Proving Temple's hypothesis for ¹Ag, ³B₃u and ¹B₃u in LiH₄⁵⁺ (flat bow tie, R = 1.5 bohr)

Two electrons move in the continuum around fixed nuclei: the equilateral triangles Li–H(1)–H(2) and Li–H(3)–H(4), of side R, point in opposite directions from Li, in one plane, with H(1) on the same side as H(3), where R = 1.5. In atomic units Ĥ = h₁ + h₂ + 1/r₁₂, with h = −∇²/2 − 3/r_Li − 1/r_H(1) − 1/r_H(2) − 1/r_H(3) − 1/r_H(4). Energies omit the nuclear repulsion, 2·1/1.5 + 4·3/1.5 + 2·1/2.598 + 2·1/3 ≈ 10.770. The point group is D2h, with Li at (0, 0, 0) and H(1) at (−1.30, 0.75, 0) and the others placed by symmetry. In each of the sectors ¹Ag (totally symmetric), ³B₃u (transforming like x) and ¹B₃u, the levels are E₀ ≤ E₁ ≤ …, with each multiplet counted once. How much repulsion must a bound on E₁ keep for Temple's inequality to bound E₀?

Bounds are rounded outwards (lower ones and ρ down, upper ones up). Gaps and widths come from the printed numbers, and the gaps are rounded up.

For a normalized ψ of K symmetrized correlated Gaussians, λ = ⟨Ĥ⟩ is an upper bound and r = (Ĥ − λ)ψ is the residual. If λ < ρ ≤ E₁, then (Ĥ − E₀)(Ĥ − ρ) ≥ 0, which gives Temple's E₀ ≥ λ − ‖r‖²/(ρ − λ). Even with half its kinetic energy, h is certified to stay above −13. So with T the electrons' kinetic energy and any s > 0, Ĥ + c ≥ (T + s)/2 for c = 26 + s/2. Dividing the product by Ĥ + c discounts the residual's short wavelengths, and gives the weighted bound E₀ ≥ λ − μ(ρ + c)/(ρ − λ) for a certified μ ≥ 2⟨r|(T + s)⁻¹|r⟩. Both norms are rounded up far enough to cover the rounding of λ.

The states of h below −1.12 are counted by the eigenvalues above 1 of its Birman–Schwinger kernel. Expanding that in 1925 Sturmians, with a bound on the rest, shows that eigenvalue number 31 is at most 0.978, so there are only 30: 8×ag + 5×b₃u + 5×b₂u + 5×b₁u + 2×b₁g + 2×b₂g + 2×b₃g + au. Gaussian orbitals |i⟩ approximate those, and 2×b₂u + 2×b₁u + b₁g + 4×ag + b₂g + b₃u + b₃g more, marked °, allow for correlation. Bounds on their residuals prove h ≥ Σ eᵢ|i⟩⟨i| − 1.12(1 − P), where P projects on all 42. These are the main ones used below, with their radius about the centre of charge, their mean inverse distance from each kind of centre (which shows where they sit) and their e:

orbital | √⟨r²⟩ | ⟨1/r_Li⟩ | ⟨1/r_H(1)⟩ | e
1ag | 0.579 | 3.00 | 0.67 | −7.174
1b₃u | 1.42 | 0.88 | 0.78 | −4.023
2ag | 1.63 | 0.99 | 0.73 | −3.626
3ag | 1.9 | 0.66 | 0.55 | −2.457
2b₃u | 2.4 | 0.64 | 0.52 | −2.143
5ag | 3.0 | 0.56 | 0.41 | −1.875
3b₃u | 2.7 | 0.43 | 0.45 | −1.606
4b₃u | 2.9 | 0.42 | 0.42 | −1.515
5b₃u | 4.1 | 0.38 | 0.32 | −1.285
8ag | 4.8 | 0.35 | 0.27 | −1.155
6b₃u° | 2.4 | 1.19 | 0.71 | −0.548
11ag° | 2.2 | 1.85 | 0.73 | −0.126
12ag° | 1.5 | 1.94 | 0.86 | 0.097

Without repulsion a configuration has its bare energy, the sum of its e. A state with an electron outside P is only known to lie above −7.174 − 1.12 = −8.294, a ceiling on every bound from these orbitals. Bazley's projection restores part of the repulsion: by Cauchy–Schwarz, 1/r₁₂ is at least the operator that is (Q r₁₂ Q)⁻¹ on a set Q of configurations and 0 elsewhere, so that replacement lowers every level. A bound is set either by an eigenvalue of the matrix inside Q or by something left outside. Q starts from the lowest two configurations. Each later step adds the lowest one outside if that holds the bound down, and otherwise the one that gains most at that step. The first few give a certificate: with their bare energies D on a diagonal and a rounded matrix M ≥ Q r₁₂ Q, completing squares in D + M⁻¹ − x leaves as many negative ones as there are eigenvalues below x. That is done with the exact M⁻¹ and shown rounded, without terms under 0.0005, and rounding M and x can leave it a little below the table's row for the same configurations. The conclusions use each table's last row, and not these short certificates. Each table also shows how far below λ the two bounds on E₀ fall with that ρ, rounded up.

¹Ag has 12·13/2 (ag⊗ag) + 6·7/2 (b₃u⊗b₃u) + 7·8/2 (b₂u⊗b₂u) + 7·8/2 (b₁u⊗b₁u) + 3·4/2 (b₁g⊗b₁g) + 3·4/2 (b₂g⊗b₂g) + 3·4/2 (b₃g⊗b₃g) + 1·2/2 (au⊗au) = 174 configurations. With K = 128 (36 s), λ = −12.6268477, ‖r‖² = 0.365, s = 5, c = 28.5 and μ = 2.50×10⁻⁶.

added to Q | its bare energy | ρ set by | ρ | ρ − λ | Temple gap | weighted gap
nothing |  | 1ag 2ag | −10.800 | 1.8268477 | 0.200 | 0.0000243
(1ag)² | −7.174 − 7.174 = −14.348 | 1ag 2ag | −10.800 | 1.8268477 | 0.200 | 0.0000243
1ag 2ag | −7.174 − 3.626 = −10.800 | Q's matrix | −10.121 | 2.5058477 | 0.146 | 0.0000184
1ag 5ag | −7.174 − 1.875 = −9.049 | Q's matrix | −10.094 | 2.5328477 | 0.145 | 0.0000182
1ag 12ag° | −7.174 + 0.097 = −7.077 | Q's matrix | −10.078 | 2.5488477 | 0.144 | 0.0000181
1ag 8ag | −7.174 − 1.155 = −8.329 | Q's matrix | −10.062 | 2.5648477 | 0.143 | 0.0000180
1ag 11ag° | −7.174 − 0.126 = −7.300 | Q's matrix | −10.042 | 2.5848477 | 0.142 | 0.0000179
all 174 |  | Q's matrix | −9.996 | 2.6308477 | 0.139 | 0.0000176

Dropping the repulsion already gives ρ > λ. For the first three, with x = −10.095:

rows of M | rows of M⁻¹, to four decimals | diagonal of D + M⁻¹ − x
0.732  −0.245  −0.087 | 1.4578  0.2452  0.0806 | −2.7952
−0.245  1.594  −0.418 | 0.2452  0.6937  0.1094 | −0.0113
−0.087  −0.418  2.846 | 0.0806  0.1094  0.3699 | 1.4159

The quadratic form is about −2.795(v₁ − 0.088v₂ − 0.029v₃)² + 1.418(v₃ + 0.082v₂)² + 0.0007v₂². Outside Q nothing is below 1ag 3ag at −9.631, so E₁ ≥ −10.095, against the table's −10.094.

³B₃u has 12·6 (ag⊗b₃u) + 7·3 (b₂u⊗b₁g) + 7·3 (b₁u⊗b₂g) + 3·1 (b₃g⊗au) = 117 configurations. With K = 128 (37 s), λ = −10.449080, ‖r‖² = 0.340, s = 5, c = 28.5 and μ = 9.06×10⁻⁶.

added to Q | its bare energy | ρ set by | ρ | ρ − λ | Temple gap | weighted gap
nothing |  | 1ag 2b₃u | −9.317 | 1.132080 | 0.301 | 0.000154
1ag 1b₃u | −7.174 − 4.023 = −11.197 | 1ag 2b₃u | −9.317 | 1.132080 | 0.301 | 0.000154
1ag 2b₃u | −7.174 − 2.143 = −9.317 | Q's matrix | −8.863 | 1.586080 | 0.215 | 0.000113
1ag 5b₃u | −7.174 − 1.285 = −8.459 | Q's matrix | −8.846 | 1.603080 | 0.213 | 0.000112
1ag 6b₃u° | −7.174 − 0.548 = −7.722 | Q's matrix | −8.829 | 1.620080 | 0.210 | 0.000111
1b₃u 5ag | −4.023 − 1.875 = −5.898 | Q's matrix | −8.827 | 1.622080 | 0.210 | 0.000110
1ag 4b₃u | −7.174 − 1.515 = −8.689 | Q's matrix | −8.825 | 1.624080 | 0.210 | 0.000110
all 117 |  | Q's matrix | −8.814 | 1.635080 | 0.208 | 0.000110

Dropping the repulsion already gives ρ > λ. For the first three, with x = −8.847:

rows of M | rows of M⁻¹, to four decimals | diagonal of D + M⁻¹ − x
1.498  −0.372  −0.110 | 0.7013  0.1238  0.0412 | −1.6487
−0.372  2.331  −0.672 | 0.1238  0.4733  0.0853 | 0.0033
−0.110  −0.672  3.890 | 0.0412  0.0853  0.2730 | 0.6610

The quadratic form is about −1.649(v₁ − 0.075v₂ − 0.025v₃)² + 0.662(v₃ + 0.133v₂)² + 0.0008v₂². Outside Q nothing is below 1ag 3b₃u at −8.780, so E₁ ≥ −8.847, against the table's −8.846.

¹B₃u has 12·6 (ag⊗b₃u) + 7·3 (b₂u⊗b₁g) + 7·3 (b₁u⊗b₂g) + 3·1 (b₃g⊗au) = 117 configurations. With K = 256 (140 s), λ = −10.3445504, ‖r‖² = 0.232, s = 5, c = 28.5 and μ = 1.86×10⁻⁶.

added to Q | its bare energy | ρ set by | ρ | ρ − λ | Temple gap | weighted gap
nothing |  | 1ag 2b₃u | −9.317 | 1.0275504 | 0.226 | 0.0000348
1ag 1b₃u | −7.174 − 4.023 = −11.197 | 1ag 2b₃u | −9.317 | 1.0275504 | 0.226 | 0.0000348
1ag 2b₃u | −7.174 − 2.143 = −9.317 | Q's matrix | −8.837 | 1.5075504 | 0.154 | 0.0000243
1ag 5b₃u | −7.174 − 1.285 = −8.459 | Q's matrix | −8.816 | 1.5285504 | 0.152 | 0.0000240
1ag 6b₃u° | −7.174 − 0.548 = −7.722 | Q's matrix | −8.787 | 1.5575504 | 0.149 | 0.0000236
1ag 4b₃u | −7.174 − 1.515 = −8.689 | Q's matrix | −8.785 | 1.5595504 | 0.149 | 0.0000236
1b₃u 5ag | −4.023 − 1.875 = −5.898 | Q's matrix | −8.784 | 1.5605504 | 0.149 | 0.0000235
all 117 |  | Q's matrix | −8.773 | 1.5715504 | 0.148 | 0.0000234

Dropping the repulsion already gives ρ > λ. For the first three, with x = −8.817:

rows of M | rows of M⁻¹, to four decimals | diagonal of D + M⁻¹ − x
1.364  −0.443  −0.148 | 0.7958  0.1726  0.0613 | −1.5842
−0.443  2.290  −0.695 | 0.1726  0.4992  0.0961 | −0.0008
−0.148  −0.695  3.878 | 0.0613  0.0961  0.2774 | 0.6354

The quadratic form is about −1.584(v₁ − 0.109v₂ − 0.039v₃)² + 0.638(v₃ + 0.161v₂)² + 0.0015v₂². Outside Q nothing is below 1ag 3b₃u at −8.780, so E₁ ≥ −8.817, against the table's −8.816.

Below, E₀ is enclosed by λ and the smallest gap. Separate Ritz calculations bound E₁ from above. The width of E₀'s enclosure is given relative to the ionization energy (the ion's ground energy, from a separate trial function, less this level's upper bound: −7.171 + 12.626 = 5.455 for ¹Ag, −7.171 + 10.449 = 3.278 for ³B₃u, −7.171 + 10.344 = 3.173 for ¹B₃u).

sector | leading configurations of E₀ → E₁ (uncertified) | E₀ | width | E₁ | E₁ − E₀
¹Ag | (1ag)² (96%) → 1ag 2ag (93%) | [−12.6268653, −12.6268477] | 0.00032% | [−9.996, −9.943] | [2.630, 2.684]
³B₃u | 1ag 1b₃u (98%) → 1ag 2b₃u (93%) | [−10.449190, −10.449080] | 0.0034% | [−8.814, −8.792] | [1.635, 1.658]
¹B₃u | 1ag 1b₃u (97%) → 1ag 2b₃u (87%) | [−10.3445738, −10.3445504] | 0.00074% | [−8.773, −8.732] | [1.571, 1.613]

The second Ritz value of ψ's Gaussians, −9.929 in ¹Ag and −8.770 in ³B₃u, is above E₁ and would be a false ρ. The lowest triplet is ³B₃u, as the same methods give ³Ag ≥ −10.137, ³B₂u ≥ −10.007, ³B₁u ≥ −9.709 and at least −9.377 in every other sector.